Lehmann's bounds on two ¹A₁ levels of LiH₄⁵⁺ (trigonal bipyramid, R = 1 bohr)

Two electrons move in the continuum around fixed nuclei: Li and H(1) are the poles of a trigonal bipyramid with every edge R, and H(2), H(3) and H(4) go round its equator, where R = 1. In atomic units Ĥ = h₁ + h₂ + 1/r₁₂, with h = −∇²/2 − 3/r_Li − 1/r_H(1) − 1/r_H(2) − 1/r_H(3) − 1/r_H(4). Energies omit the nuclear repulsion, 6·1/1 + 3·3/1 + 3/1.633 ≈ 16.837. The point group is C3v, with Li at (0, 0, 0.58), H(1) at (0, 0, −1.05) and H(2) at (0.58, 0, −0.23) and the others placed by symmetry. In the sector ¹A₁ (totally symmetric), the levels are E₀ ≤ E₁ ≤ …, with each multiplet counted once. Enclose the lowest few together.

Energy bounds are rounded outwards (lower ones and ρ down, upper ones up), and certified gaps are rounded up. The height above E₀ and its percentage come from the printed bounds.

The states of h below −1.22 are counted by the eigenvalues above 1 of its Birman–Schwinger kernel. Expanding that in 1925 Sturmians, with a bound on the rest, shows that eigenvalue number 30 is at most 0.946, so there are only 29: 10×a₁ + 9×e + a₂. Gaussian orbitals |i⟩ approximate those, and 4×a₁ + 2×e more allow for correlation. Bounds on their residuals prove h ≥ Σ eᵢ|i⟩⟨i| − 1.22(1 − P), where P projects on all 37. These are the main ones used below, with their radius about the centre of charge, their mean inverse distance from each kind of centre (which shows where they sit) and their e:

orbital | √⟨r²⟩ | ⟨1/r_Li⟩ | ⟨1/r_H(1)⟩ | ⟨1/r_H(2)⟩ | e
1a₁ | 0.725 | 2.81 | 0.70 | 1.14 | −8.310
2a₁ | 0.956 | 1.34 | 1.27 | 1.26 | −5.586
3a₁ | 1.63 | 0.87 | 0.82 | 0.76 | −3.319
4a₁ | 1.6 | 0.93 | 1.00 | 0.77 | −3.146
5a₁ | 2.1 | 0.65 | 0.59 | 0.59 | −2.442
6a₁ | 3.1 | 0.47 | 0.39 | 0.42 | −1.772

Without repulsion a configuration has its bare energy, the sum of its e. A state with an electron outside P is only known to lie above −8.310 − 1.22 = −9.530, a ceiling on every bound from these orbitals. Bazley's projection restores part of the repulsion: by Cauchy–Schwarz, 1/r₁₂ is at least the operator that is (Q r₁₂ Q)⁻¹ on a set Q of configurations and 0 elsewhere, so that replacement lowers every level.

Alone in Q, a configuration is lifted by 1/⟨r₁₂⟩, which is less than its true ⟨1/r₁₂⟩, while the others stay at their bare energies. The lowest few are:

sector | configuration | bare | ⟨r₁₂⟩ | bare + 1/⟨r₁₂⟩ | ⟨1/r₁₂⟩
¹A₁ | (1a₁)² | −8.310 − 8.310 = −16.620 | 0.7619 | −15.31 | 1.78
¹A₁ | 1a₁ 2a₁ | −8.310 − 5.586 = −13.896 | 1.068 | −12.96 | 1.33
¹A₁ | 1a₁ 3a₁ | −8.310 − 3.319 = −11.629 | 1.573 | −10.99 | 0.901
¹A₁ | 1a₁ 4a₁ | −8.310 − 3.146 = −11.456 | 1.629 | −10.84 | 0.845
¹A₁ | (2a₁)² | −5.586 − 5.586 = −11.172 | 1.179 | −10.32 | 1.13
¹A₁ | 1a₁ 5a₁ | −8.310 − 2.442 = −10.752 | 2.093 | −10.27 | 0.622
¹A₁ | 1a₁ 6a₁ | −8.310 − 1.772 = −10.082 | 2.914 | −9.74 | 0.479

That projection supplies a ρ ≤ Eₙ. Take the lowest n Ritz functions ψ of K correlated Gaussians, with upper bounds λ and residuals r = (Ĥ − λ)ψ. If their matrix of (Ĥ − x)(Ĥ − ρ) has k negative eigenvalues, then at least k levels lie between x and ρ, so Eₙ₋ₖ > x. That is Lehmann's bound. Even with half its kinetic energy, h is certified to stay above −13.6. So with T the electrons' kinetic energy and any s > 0, Ĥ + c ≥ (T + s)/2 for c = 27.2 + s/2. Dividing the product by Ĥ + c gives a weighted bound, in which (ρ + c)μ takes the place of ‖r‖² when x is near λ, for a certified μ ≥ 2⟨r|(T + s)⁻¹|r⟩. For comparison, "one by one" estimates the gap from applying that to single functions from the top down, each taking as its ρ the better of the result for the level above and Bazley's bound on it.

¹A₁ has 14·15/2 (a₁⊗a₁) + 11·12/2 (e⊗e) + 1·2/2 (a₂⊗a₂) = 172 configurations. With Q made from the lowest orbitals:

orbitals | size of Q | E₀ ≥ | E₁ ≥ | E₂ ≥
1 | 1 | −15.308 | −13.896 | −11.629
2 | 3 | −15.262 | −12.896 | −11.629
4 | 4 | −15.250 | −12.892 | −11.629
5 | 7 | −15.233 | −12.874 | −11.456
8 | 13 | −15.211 | −12.840 | −10.946
13 | 25 | −15.202 | −12.825 | −10.936
18 | 51 | −15.192 | −12.814 | −10.909
29 | 101 | −15.187 | −12.808 | −10.906
33 | 134 | −15.146 | −12.783 | −10.866
37 | 172 | −15.103 | −12.728 | −10.850

Take n = 2, ρ = −10.85, s = 5 and c = 29.7. In brackets is each Ritz value's gap to its weighted lower bound, with both rounded outwards:

K | λ₀ | λ₁ | seconds
4 | −14.790 (1.771) | −12.401 (3.957) | 0.5
8 | −14.930 (0.579) | −12.554 (1.645) | 1.0
16 | −14.976 (0.156) | −12.614 (0.597) | 2.1
32 | −14.988 (0.032) | −12.640 (0.109) | 6.3
64 | −14.9905 (0.0045) | −12.644 (0.018) | 22
128 | −14.99087 (0.00055) | −12.6449 (0.0021) | 88

At K = 128, the certified gaps compare with the estimates from the matrix's diagonal alone:

level | ‖r‖²/(ρ − λ) | unweighted gap | μ(ρ + c)/(ρ − λ) | weighted gap | one by one
E₀ | 1.21/4.14087 ≈ 0.29 | 0.31 | 0.000119·18.85/4.14087 ≈ 0.00054 | 0.00055 | 0.00087
E₁ | 1.10/1.7949 ≈ 0.61 | 0.61 | 0.000198·18.85/1.7949 ≈ 0.0021 | 0.0021 | 0.0021

level | leading configurations (uncertified) | best enclosure | height above E₀
E₀ | (1a₁)² 96% | [−14.99142, −14.99087] | —
E₁ | 1a₁ 2a₁ 94% | [−12.6470, −12.6449] | [2.34387, 2.34652] (±0.056%)